33 particles with the Gaussian core exp(−2r²) in a periodic 2D cell

33 identical classical particles lie in a periodic cell of area 33, which is a 1 : √2 rectangle. They and their images interact by v(r) = exp(−2r²). Enclose e₀, the least value of the energy per particle e.

Bounds, including those on the frustration, are rounded outwards (lower ones down, upper ones up). Gaps come from the printed bounds.

The edges are 4.831, 6.831, and the wave exp(2πik·x) with indices (n₁ n₂) has k² = q/46.669, where q = 2n₁² + n₂². Take Ewald's split v = s + w with w = v and s = 0, as this Gaussian is wide, and let a hat denote the Fourier transform. Then e = b + ½ Σ s(r) + ½ Σ m ŵ(k). The first sum is over a particle's partners and images, averaged over particles, and the second over k ≠ 0, with m = |Σ exp(2πik·x)|²/1089. The constant is b = [ŵ(0) − w(0)]/2 = 0.2853982. Both sums are nonnegative, so e₀ ≥ 0.2853.

A Bravais lattice fits if its reciprocal basis has integer indices with determinant ±33. The best found are:
basis | q | first three r (partners) | ½ Σ m ŵ | e, at most
(1 7) (5 2) | 51, 54 | 1.045 (2), 1.076 (2), 1.105 (2) | 0.016139 | 0.301538
(3 5) (3 −6) | 43, 54 | 0.96 (2), 1.076 (2), 1.251 (2) | 0.02256 | 0.30796
(4 3) (3 −6) | 41, 54 | 0.937 (2), 1.076 (2), 1.334 (2) | 0.02604 | 0.31144
(1 6) (5 −3) | 38, 59 | 0.902 (2), 1.124 (2), 1.317 (2) | 0.03163 | 0.3171
None of 304 numerical descents beats the first.

Following Delsarte and Yudin, move a function g(x) = Σ g_k cos(2πk·x)/33 from the first sum to the second. Both stay nonnegative if g lies below s summed over images and g_k ≥ −ŵ(k), and the bound rises by [g₀ − g(0)]/2. Linear programs find g, and Taylor bounds on boxes prove the inequality. Gaps are relative to the 0.0161 between b and the upper bound. Unused waves have g_k = 0, so their ½ Σ m ŵ is dropped, which is listed for the best trial on the same scale. The relaxed (dual) optimum can give an unused wave an impossible m ≤ −0.002, and the first with k² < 5.5 is named.
q up to | waves | lower bound | gap | dropped | violated | seconds
12 | 30 | no gain | – | 100% | m(2 3) = −0.013 | 0.06
27 | 64 | no gain | – | 100% | m(5 5) = −0.0038 | 0.05
51 | 116 | 0.2862 | 95% | 56% | m(5 4) = −0.072 | 0.5
102 | 234 | 0.301127 | 2.6% | under 0.1% | m(7 3) = −0.15 | 1.2 (second of two passes)
153 | 348 | 0.301448 | 0.56% | under 0.1% | m(9 0) = −0.072 | 1.4
233 | 518 | 0.301458 | 0.50% | under 0.1% | m(6 13) = −0.11 | 3.6
So 0.301458 ≤ e₀ ≤ 0.301538.

Some waves of the best certificate, with m averaged over those related by symmetry (uncertified; 0 means zero within the solvers' tolerance):
indices | number | q | k | ŵ | ŵ + g_k | m, relaxed | m, trial
(0 1) | 2 | 1 | 0.146 | 1.41 | 1.28 | 0 | 0
(1 0) | 2 | 2 | 0.207 | 1.27 | 1.14 | 0 | 0
(1 1) | 4 | 3 | 0.254 | 1.14 | 1.02 | 0 | 0
(1 6) | 4 | 38 | 0.902 | 0.0283 | 0.00895 | 0 | 0
(4 3) | 4 | 41 | 0.937 | 0.0206 | 0.00509 | 0 | 0
(3 5) | 4 | 43 | 0.960 | 0.0167 | 0.00266 | 0 | 0
(2 6) | 4 | 44 | 0.971 | 0.0150 | 0.00225 | 0 | 0
(4 4) | 4 | 48 | 1.014 | 0.00981 | 0.00025 | 0 | 0
(0 7) | 2 | 49 | 1.025 | 0.00883 | 8.5×10⁻⁵ | 0 | 0
(5 0) | 2 | 50 | 1.035 | 0.00794 | 0 | 0.025 | 0
(1 7) | 4 | 51 | 1.045 | 0.00715 | 0 | 0.25 | 0.50
(5 1) | 4 | 51 | 1.045 | 0.00715 | 0 | 0.22 | 0
(3 6) | 4 | 54 | 1.076 | 0.00520 | 0 | 0.26 | 0
(5 2) | 4 | 54 | 1.076 | 0.00520 | 0 | 0.25 | 0.50
(2 7) | 4 | 57 | 1.105 | 0.00379 | 0 | 0.23 | 0
(4 5) | 4 | 57 | 1.105 | 0.00379 | 0 | 0.27 | 0.50
(5 3) | 4 | 59 | 1.124 | 0.00307 | 0 | 0.014 | 0
(0 8) | 2 | 64 | 1.171 | 0.00181 | 0.00013 | 0 | 0
(1 8) | 4 | 66 | 1.189 | 0.00146 | 0.00034 | 0 | 0
(5 4) | 4 | 66 | 1.189 | 0.00146 | 0.00065 | 0 | 0
Over all waves, and from unrounded values, the trial's ½ Σ (ŵ + g_k) m is under 1% of the gap, and its pairs' s − g is the rest.

The infinite triangular crystal has e = 0.301194. This cell provably frustrates it, by between 0.00026 and 0.00035 per particle.